Casimir inequalities for a spin-(3/2, 1, 1) Heisenberg strip with three sites, one triangle and one pentagon per cell

Each cell n ∈ ℤ has spins aₙ, bₙ and cₙ of lengths 3/2, 1 and 1 (ħ = 1), and

H = Σₙ [2 (aₙ·bₙ + aₙ·cₙ + bₙ·aₙ₊₁ + cₙ·aₙ₊₂) − bₙ·cₙ].

Bound the ground-state energy per cell, e, in exact rationals by adding angular momenta.

Bounds and percentage ranges are rounded outwards (lower ends down, upper ends up). The gap and percentages come from the printed bounds.

Averaged over n, let x = ⟨aₙ·bₙ⟩, y = ⟨aₙ·cₙ⟩, z = ⟨bₙ·cₙ⟩, u = ⟨bₙ·aₙ₊₁⟩ and v = ⟨cₙ·aₙ₊₂⟩, so that e = 2x + 2y − z + 2u + 2v. A block here is two groups of spins, with one coupling inside each and one between them. The pairs in a group of total length A add up to [A(A + 1) − Σs(s + 1)]/2, and groups of lengths A ≥ B have a scalar product in [−B(A + 1), AB]. A block's lowest level is a linear inequality on the means, and a linear program combines these.

Single bonds give x ≥ −5/2, y ≥ −5/2, z ≤ 1, u ≥ −5/2 and v ≥ −5/2, so e ≥ −5 − 5 − 1 − 5 − 5 = −21.

Blocks of three spins:
- b₁·(a₁ + a₂) ≥ −1×(3 + 1), so x + u ≥ −4 (the last optimum had −5).
- c₁·(a₁ + a₃) ≥ −1×(3 + 1), so y + v ≥ −4 (was −5).
Then e = 2(x + u) + 2(y + v) − z ≥ −8 − 8 − 1 = −17. An optimal point is x = −3/2, y = −2, z = 1, u = −5/2, v = −2. Such blocks of four gain nothing in x, y, z, u and v alone.

Blocks of five spins:
- a₃·(c₁ + b₂ + b₃ + c₃) ≥ −3/2×(4 + 1), so x + y + u + v ≥ −15/2 (was −8).
Then e = 2(x + y + u + v) − z ≥ −15 − 1 = −16. An optimal point is x = −2, y = −5/2, z = 1, u = −3/2, v = −3/2. Such blocks of six gain nothing in x, y, z, u and v alone.

All two-group blocks of up to six among nine consecutive spins (ordered a₁, b₁, c₁, a₂, …), with 24 unknowns, stay at −16.

From above, take products of blocks in which two groups at full length are coupled to their least total spin. The projection theorem gives the moments, and a bond between blocks has their product. Periods of 1, 2 and 3 cells were searched.
- Single spins, repeated every cell: point a₁ up and b₁, c₁ down. Then x = −3/2, y = −3/2, z = 1, u = −3/2 and v = −3/2, so e ≤ −13.
- Pairs: nothing lower was found.
- Up to five spins, repeated every three cells: couple c₁ + b₂ + b₃ + c₃ (spin 4) with a₃ to total spin 5/2, pointing down, so that, for example, ⟨c₁·a₃⟩ = −15/8, ⟨cᶻ₁⟩ = −25/28 and ⟨aᶻ₃⟩ = 15/14; point a₁, a₂ up and b₁, c₂ down. Then x = (−3/2 − 75/56 − 15/8)/3 = −11/7, y = (−75/56 − 3/2 − 15/8)/3 = −11/7, z = (2×25/28 + 1)/3 = 13/14, u = (−3/2 − 15/8 − 75/56)/3 = −11/7 and v = (−15/8 − 3/2 − 75/56)/3 = −11/7, so e ≤ −27/2 = −13.5.

Numerically, weighted clusters of 8 spins certify e ≥ −15.759 (0.3 s for the best cluster tried), and a matrix-product state of bond dimension 32 certifies e ≤ −15.249 (1 s). The gap between the rational bounds −16 and −27/2 is 2.50, about 16% of |e| ≈ 15.249. By the numerical bounds, the rational lower bound's own error is 9 to 31% of that gap.

The matrix-product state has x = −1.818, y = −1.804, z = 0.938, u = −1.777 and v = −1.757 (uncertified). Its excess over −16, which includes its own error, is the sum of each inequality's slack times its multiplier:

inequality | slack | multiplier | product
x + y + u + v ≥ −15/2 | 0.344 | 2 | 0.688
z ≤ 1 | 0.062 | 1 | 0.062

These products, from the rounded means, add up to 0.750.